16 strictly correlated electrons in a dome-shaped dot

In the continuous plane, 16 electrons have a density ρ ∝ (1 − r²/4)^(3/2) for r < 2. Pairs at distance d repel with w = 1/d − 1/√(d² + 16). V is the least mean repulsion of any plan, a joint distribution of the 16 positions with density ρ.

Bounds on V are rounded outwards (lower ones down, upper ones up), and percentages come from the printed numbers unless stated otherwise.

A first bound uses only ∫r²ρ = 16·(8/7) = 128/7. As Σ_{i<j} d² = 16Σ|r_i|² − |Σr_i|², the mean d² of the 120 pairs is at most (2/15)·(128/7) ≈ 2.438, and since w is falling and convex in d², V is at least 120 times w at that d²: V ≥ 48.9.

Upper bounds. The mean number N(r) within r is 1, 2, … at r = 0.319, 0.456, 0.565, 0.659, 0.746, 0.828, 0.907, 0.984, 1.06, 1.14, 1.22, 1.30, 1.40, 1.50, 1.64. Cut ρ into 1600 thin annuli of equal weight, deal them into 100 equally likely configurations, optimize each one's angles and rotate it at random. Placing electrons at N(r) = t, 1 + t, 2 + t, … for 0 < t < 1 gives V ≤ 73.478, the zigzag t, 2 − t, 2 + t, 4 − t, 4 + t, … gives 73.323, and annealing the deal gives 73.248 (10 s).

Lower bounds. Suppose w ≥ g = u(r) + u(r′) + Σ_{l≤L} K_l(r, r′) cos lθ at all radii and mutual angles θ, where each kernel K_l is positive semidefinite. Summed over all pairs and self-pairs, its term is a sum of squared multipole moments, which average at least those of ρ (zero for l > 0). So V ≥ 15∫ρu + ½∬ρρK₀ − ½Σ∫ρK_l(r, r). A semidefinite program finds g in 20 radial splines, and interval arithmetic checks it everywhere, lowering it slightly where needed. Gaps to the best plan are relative to its repulsion:
L | unknowns | V ≥ | gap | time | g at r = r′ = 0.98
0 | 210 | 41.296 | 44% | 5 s | 0.286
1 | 420 | 59.794 | 18% | 6 s | 0.483 + 0.303 cos θ
2 | 630 | 67.400 | 8.0% | 6 s | 0.607 + 0.483 cos θ + 0.162 cos 2θ
3 | 840 | 70.755 | 3.4% | 8 s | 0.690 + 0.608 cos θ + 0.263 cos 2θ + 0.091 cos 3θ
4 | 1050 | 72.244 | 1.4% | 9 s | 0.749 + 0.702 cos θ + 0.339 cos 2θ + 0.153 cos 3θ + 0.052 cos 4θ
6 | 1470 | 73.123 | 0.17% | 13 s | 0.813 + 0.806 cos θ + 0.425 cos 2θ + 0.221 cos 3θ + 0.108 cos 4θ + 0.046 cos 5θ + 0.014 cos 6θ
8 | 1890 | 73.178 | 0.096% | 18 s | 0.828 + 0.830 cos θ + 0.445 cos 2θ + 0.240 cos 3θ + 0.122 cos 4θ + 0.057 cos 5θ + 0.022 cos 6θ + 0.006 cos 7θ
12 | 2730 | 73.182 | 0.090% | 28 s | 0.827 + 0.829 cos θ + 0.443 cos 2θ + 0.239 cos 3θ + 0.122 cos 4θ + 0.057 cos 5θ + 0.022 cos 6θ + 0.007 cos 7θ + 0.001 cos 8θ + 0.001 cos 11θ
Terms of g under 0.0005 in size are left out.

So 73.182 ≤ V ≤ 73.248. What follows is uncertified. In the best plan, multipole fluctuations account for 3% of the unrounded gap (l = 0), 7% (l = 1), 4% (l = 2), 5% (l = 3), 2% (l = 4), 7% (l = 5), 2% (l = 6) and 2% (l = 8). The rest is any other l, w − g on the plan's pairs, and discretization.

The bound's derivative approximates the Kantorovich potential v = δV/δρ; a trap −v would balance the repulsion. The last three columns are averages over the best plan, for an electron at r and for the count within r:
r | N(r) | ρ | v − v(1.8) | outward force | distance to nearest neighbour | count's variance
0.14 | 0.20 | 3.2 | 9.19 | 1.7 | 0.57 | 0.2
0.25 | 0.62 | 3.1 | 8.98 | 2.3 | 0.60 | 0.2
0.48 | 2.21 | 2.9 | 8.21 | 4.5 | 0.61 | 0.5
0.65 | 3.90 | 2.7 | 7.35 | 5.6 | 0.59 | 0.5
0.79 | 5.53 | 2.5 | 6.51 | 6.4 | 0.62 | 0.2
0.92 | 7.17 | 2.2 | 5.63 | 7.1 | 0.65 | 0.5
1 | 8.21 | 2.1 | 5.06 | 7.4 | 0.64 | 0.7
1.2 | 10.76 | 1.6 | 3.58 | 7.3 | 0.71 | 0.7
1.3 | 11.94 | 1.4 | 2.86 | 6.9 | 0.73 | 0.5
1.5 | 13.97 | 0.92 | 1.57 | 6.0 | 0.80 | 0.9
1.7 | 15.35 | 0.47 | 0.478 | 4.9 | 0.91 | 0.4
1.8 | 15.75 | 0.26 | 0 | 4.4 | 0.96 | 0.2

How closely the rounded series for g follow w at r = r′ = 0.98:
θ | w | L = 1 | L = 2 | L = 4 | L = 12
15° | 3.659 | 0.776 | 1.214 | 1.855 | 2.253
30° | 1.723 | 0.745 | 1.106 | 1.500 | 1.628
45° | 1.088 | 0.697 | 0.949 | 1.085 | 1.087
60° | 0.778 | 0.635 | 0.768 | 0.752 | 0.774
75° | 0.599 | 0.561 | 0.592 | 0.555 | 0.597
90° | 0.485 | 0.483 | 0.445 | 0.462 | 0.485
105° | 0.410 | 0.405 | 0.342 | 0.408 | 0.410
120° | 0.359 | 0.332 | 0.285 | 0.356 | 0.358
150° | 0.302 | 0.221 | 0.270 | 0.285 | 0.302
180° | 0.286 | 0.180 | 0.286 | 0.285 | 0.282

Each program's dual is a relaxed pair distribution. In any plan 16 + 2⟨Σ_{i<j} cos lθ⟩ is a mean square, but these distributions need to keep it nonnegative only for l ≤ L:
l | L = 1 | L = 2 | L = 4 | L = 12 | plan
1 | 0.2 | 0.1 | 0.3 | 0.1 | 0.2
2 | −217 | 1.1 | 0.8 | 1.4 | 1.6
3 | 60 | −206 | 0.5 | 0.9 | 0.5
4 | 235 | 72 | 7 | 1.2 | 2.1
5 | −53 | 38 | −155 | 13 | 12
6 | −181 | 205 | 93 | 8 | 6